Ground-state bootstrap of a Kerr oscillator with two-photon driving

A bosonic mode a has, with no cut-off on the number of quanta,
  H = 0.25a†³a³ − 0.5a†²a² − a†a − 3(a†² + a²).
Bound its lowest eigenvalue E₀ on both sides.

Bounds, including derived ones, are rounded outwards (lower ones down, upper ones up). Widths and growth factors come from the printed numbers, and keep two significant digits.

Means are taken in a ground state, averaged over a → −a and complex conjugation, so they are real. The equation of motion is
  [a, H] = 0.75a†²a³ − a†a² − 6a† − a
For y(m, n) = ⟨a†ᵐaⁿ⟩, stationarity is the recursion
  0.75(m − n) y(m + 2, n + 2) + 0.25(m − n)(3m + 3n − 7) y(m + 1, n + 1) + 6n y(m + 1, n − 1) + 0.25(m − n)(m² + mn + n² − 5m − 5n) y(m, n) − 6m y(m − 1, n + 1) + 3n(n − 1) y(m, n − 2) − 3m(m − 1) y(m − 2, n) = 0
Some of its first cases, as ⟨[O, H]⟩ = 0, are
  O = a²: 1.5⟨a†²a⁴⟩ − 0.5⟨a†a³⟩ − 3⟨a²⟩ − 12⟨a†a⟩ − 6 = 0
  O = a†a³: 1.5⟨a†³a⁵⟩ + 2.5⟨a†²a⁴⟩ + 6⟨a⁴⟩ − 3.5⟨a†a³⟩ − 18⟨a†²a²⟩ − 18⟨a†a⟩ = 0
  O = a⁴: 3⟨a†²a⁶⟩ + 5⟨a†a⁵⟩ − 4⟨a⁴⟩ − 24⟨a†a³⟩ − 36⟨a²⟩ = 0
  O = a†a⁵: 3⟨a†³a⁷⟩ + 11⟨a†²a⁶⟩ + 6⟨a⁶⟩ + ⟨a†a⁵⟩ − 30⟨a†²a⁴⟩ − 60⟨a†a³⟩ = 0
No operator lowers the ground energy, so ⟨O†[H, O]⟩ ≥ 0:
  O = a: −0.75⟨a†³a³⟩ + ⟨a†²a²⟩ + 6⟨a²⟩ + ⟨a†a⟩ ≥ 0
  O = a†: 0.75⟨a†³a³⟩ + 1.25⟨a†²a²⟩ − 6⟨a²⟩ − 3⟨a†a⟩ − 1 ≥ 0
  O = a†a: 12⟨a²⟩ ≥ 0
  O = a²: −1.5⟨a†⁴a⁴⟩ + 0.5⟨a†³a³⟩ + 12⟨a†a³⟩ + 3⟨a†²a²⟩ + 6⟨a²⟩ ≥ 0
  O = a†²: 1.5⟨a†⁴a⁴⟩ + 11.5⟨a†³a³⟩ − 12⟨a†a³⟩ + 12⟨a†²a²⟩ − 30⟨a²⟩ − 15⟨a†a⟩ − 6 ≥ 0

For a short certificate, H equals −22.25 + Σ v†Gv, where the positive pivots of G's Gaussian elimination show that it is a sum of squares:
  v = (a², a†a, 1), G = [0.35636, 0.2842, −2.6195; 0.2842, 0.2281, −2.09533; −2.6195, −2.09533, 19.326], pivots ≈ 0.36, 0.0014, 0.044
    v†Gv = 0.2842(a†³a + a†a³) + 0.58446a†²a² − 2.6195(a†² + a²) − 3.96256a†a + 19.326
  v = (a†a², a†²a, a, a†), G = [0.20302, 0, −0.4231, −0.4066; 0, 0.04698, 0.1224, −0.3146; −0.4231, 0.1224, 1.203, 0.0261; −0.4066, −0.3146, 0.0261, 2.924], pivots ≈ 0.20, 0.047, 0.0023, 0.0019
    v†Gv = 0.25a†³a³ − 0.2842(a†³a + a†a³) − 1.08446a†²a² − 0.3805(a†² + a²) + 2.96256a†a + 2.924
So E₀ ≥ −22.25.

By themselves, squares O†O with O above degree 3 add nothing, since their leading terms can't cancel. They count in the rows that impose both ⟨O†O⟩ ≥ 0 and ⟨O†[H, O]⟩ ≥ 0. The table has the least and greatest ⟨H⟩ that the constraints allow, for all O up to a degree, from exactly checked semidefinite duals. The width between them is relative to 1.69, the best upper bound's gain over the best coherent state, whose energy is about −20.102.

constraints | free moments | lower | upper | width | seconds
squares only | 9 | −21.91 | none | — | 0.02
both, degree 3 | 11 | −21.91 | −17.66 | 2.5 | 0.07
both, degree 4 | 14 | −21.801 | −21.50 | 0.18 | 0.08
both, degree 5 | 17 | −21.78912327 | −21.7798 | 0.0055 | 0.1
both, degree 6 | 20 | −21.78912305 | −21.7874 | 0.0010 | 0.2
both, degree 7 | 23 | −21.78912305 | −21.7876 | 9.0×10⁻⁴ | 0.4
both, degree 8 | 26 | −21.78912305 | −21.78912304 | 5.9×10⁻⁹ | 1

A trial state with 70 oscillator states gives E₀ ≤ −21.78912304. With constraints left out at degree 5, each bound's distance from the opposite end of the best interval, [−21.78912305, −21.78912304], grows by the factor in brackets:

restriction | lower | upper
O above degree 3 only annihilates | −21.825 (×1.6×10⁵) | −19.83 (×210)
O above degree 3 has at most one creation operator | −21.7955 (×28000) | −21.61 (×19)
⟨O†[H, O]⟩ ≥ 0 only to degree 4, stationarity kept | −21.78969 (×2500) | −21.756 (×3.6)
⟨O†O⟩ only to degree 4 | −21.7933 (×18000) | −21.762 (×2.9)

With ⟨H⟩ at most the trial state's energy, the constraints bound other means, beside uncertified values.

mean of | certified at degree 5 | an optimum with squares only
a†a | [4.29826, 4.29827] | 4.31
a†²a² | [16.52625, 16.52626] | 16.59
a†² + a² | [7.77661, 7.77662] | 7.77

The best coherent state, rounded to a = 1.9, gives E₀ ≤ −20.024. On the Fock states |0⟩, |2⟩, |4⟩, |6⟩, |8⟩,
  H = [0, −3√2, 0, 0, 0; −3√2, −3, −6√3, 0, 0; 0, −6√3, −4, −3√30, 0; 0, 0, −3√30, 9, −6√14; 0, 0, 0, −6√14, 48],
and the vector (0.11, 0.58, 1, 0.7, 0.23) gives E₀ ≤ −21.61. The ratio ⟨a†²a²⟩/⟨a†a⟩² is in [0.8945, 0.8946], so the number distribution is narrower than Poisson's.